Rydberg blockade on a 13-site patch of the maple-leaf lattice, at detuning Δ = 6

13 atoms sit on a triangular grid of spacing 1 (dots are empty):
   .   1   2   .
 .   .   3   .   .
   .   .   4   5
 6   7   8   9  10
   .  11  12   .
 .   .  13   .   .
A radius of 1.9 blockades 32 pairs. No such pair may be doubly excited. In units of half the Rabi frequency, H = −Σ σˣᵢ − Δk on the allowed configurations, where k counts excited atoms and Δ = 6. Bound the lowest energy E₀.

Bounds, including those on Hψ/ψ, ⟨k⟩ and the cliques' levels, are rounded outwards (lower ones down, upper ones up) unless marked ≈. Widths come from the printed bounds.

Keeping the blockade only inside the cliques {1,2,3}, {4,5,9,10}, {6,7}, {8,11,12,13} enlarges the space, which can only lower the energy. Each clique is then a superatom whose drive grows as √size, with lowest level −(6 + √(36 + 4×4))/2 > −6.606, −(6 + √(36 + 4×3))/2 > −6.465 and −(6 + √(36 + 4×2))/2 > −6.317, so E₀ ≥ −2×6.606 − 6.465 − 6.317 = −25.994.

Off-diagonal elements are ≤ 0, so E₀ ≥ min Hψ/ψ for any ψ > 0 (Barta). The N(k) configurations with k excitations leave at most F(k) atoms free to be excited. Take ψ = 1.65ᵏ. Then Hψ/ψ (last column) is lowest for an excited set that leaves the most free:
k | N | such a set | its free atoms | F | −k/1.65 − 6k − 1.65F ≥
0 | 1 | {} | {1…13} | 13 | −21.45
1 | 13 | {1} | {4…13} | 10 | −23.11
2 | 46 | {1,6} | {4,5,8,9,10,12,13} | 7 | −24.77
3 | 56 | {1,6,13} | {4,5,9,10} | 4 | −26.42
4 | 21 | {1,4,6,13} | {} | 0 | −26.43
So this ψ gives E₀ ≥ −26.43. From above, ψ = 4ᵏ weights the rows by N×16ᵏ, mostly k = 3 (14.2%) and k = 4 (85.1%). The unrounded weights give ⟨k⟩ ≥ 3.8432, so E₀ ≤ −(6 + 2/4)⟨k⟩ ≤ −24.98.

Now let ψ be any function of k. Barta gives E₀ ≥ −26.36 if every ratio r(k) = ψ(k+1)/ψ(k) has F(k)r(k) ≤ 26.36 − 6k − k/r(k−1). Rounding each down:
  r(0) = 26.36/13 → 2.027
  r(1) = (26.36 − 6 − 1/2.027)/10 → 1.986
  r(2) = (26.36 − 12 − 2/1.986)/7 → 1.907
  r(3) = (26.36 − 18 − 3/1.907)/4 → 1.696
and finally 26.36 − 24 − 4/1.696 ≈ 0.0015 ≥ 0. This is a tridiagonal eigenproblem with squared off-diagonals (k+1)F(k) = 13, 20, 21, 16. Rayleigh's upper bound replaces F(k) by its mean (k+1)N(k+1)/N(k), giving 13, 2²×46/13 ≈ 14.2, 3²×56/46 ≈ 11.0, 4²×21/56 ≈ 6.00.

Or each excited atom brings its own factor:
atoms | neighbours | factor | true occupation ≈
1 | 1: {2,3} | 2.19 | 0.47
6 | 6: {7,11} | 3.68 | 0.60
2 | 2: {1,3,4} | 2.19 | 0.33
13 | 13: {8,11,12} | 2.62 | 0.94
10 | 10: {4,5,9,12} | 1.79 | 0.37
3 | 3: {1,2,4,5,8} | 2.08 | 0.14
5 | 5: {3,4,8,9,10} | 1.74 | 0.20
7 | 7: {4,6,8,11,12} | 2.44 | 0.35
9 | 9: {4,5,8,10,11,12} | 1.79 | 0.33
11 | 11: {6,7,8,9,12,13} | 0.15 | <0.0001
12 | 12: {4,7…11,13} | 1.91 | 0.01
4 | 4: {2,3,5,7,8,9,10,12} | 1.39 | 0.03
8 | 8: {3,4,5,7,9,11,12,13} | 1.85 | 0.01
Of the 137 configurations, none is worse than the first of these three:
  {1,4,11} excited, none free: −18 − 1/2.19 − 1/1.39 − 1/0.15 ≥ −25.843
  {3,7,10,13} excited, none free: −24 − 1/2.08 − 1/2.44 − 1/1.79 − 1/2.62 ≥ −25.831
  {3,7,9,13} excited, none free: −24 − 1/2.08 − 1/2.44 − 1/1.79 − 1/2.62 ≥ −25.831
So E₀ ≥ −25.843, against −26.43 with one factor.

Barta's and Rayleigh's bounds, each optimized separately, with parameters counted after symmetry and widths relative to the 1.3818 that driving provably gains below −24:
  ψ(k), from the two tridiagonal eigenvalues (4 parameters): [−26.3581, −24.9854], 99.3%
  a factor per excited atom (13 parameters): [−25.8281, −25.3559], 34%
  × a function of k (16 parameters): [−25.7371, −25.3561], 28%
  × a factor per free atom (26 parameters): [−25.4409, −25.3799], 4.4%
  × pair factors at distance 2 in the blockade graph (53 parameters): [−25.4145, −25.3807], 2.4%
  eigenvector (all 137 configurations): [−25.3819, −25.3818]

With 53 parameters, the ψ found by minimizing ⟨H⟩ has min Hψ/ψ ≈ −28.47, while Barta's best ψ has ⟨H⟩ ≈ −25.3776.

Eigenvectors also give E₀ ≥ −24.4352 at Δ = 5.75 and −26.3322 at 6.25. By concavity in Δ, the ground state's ⟨k⟩ lies between 4(25.3818 − 24.4352) = 3.7864 and 4(26.3322 − 25.3818) = 3.8016. So a measurement finds one of the 21 maximum independent sets with probability ≥ ⟨k⟩ − 3 ≥ 0.7864 (numerically 0.81).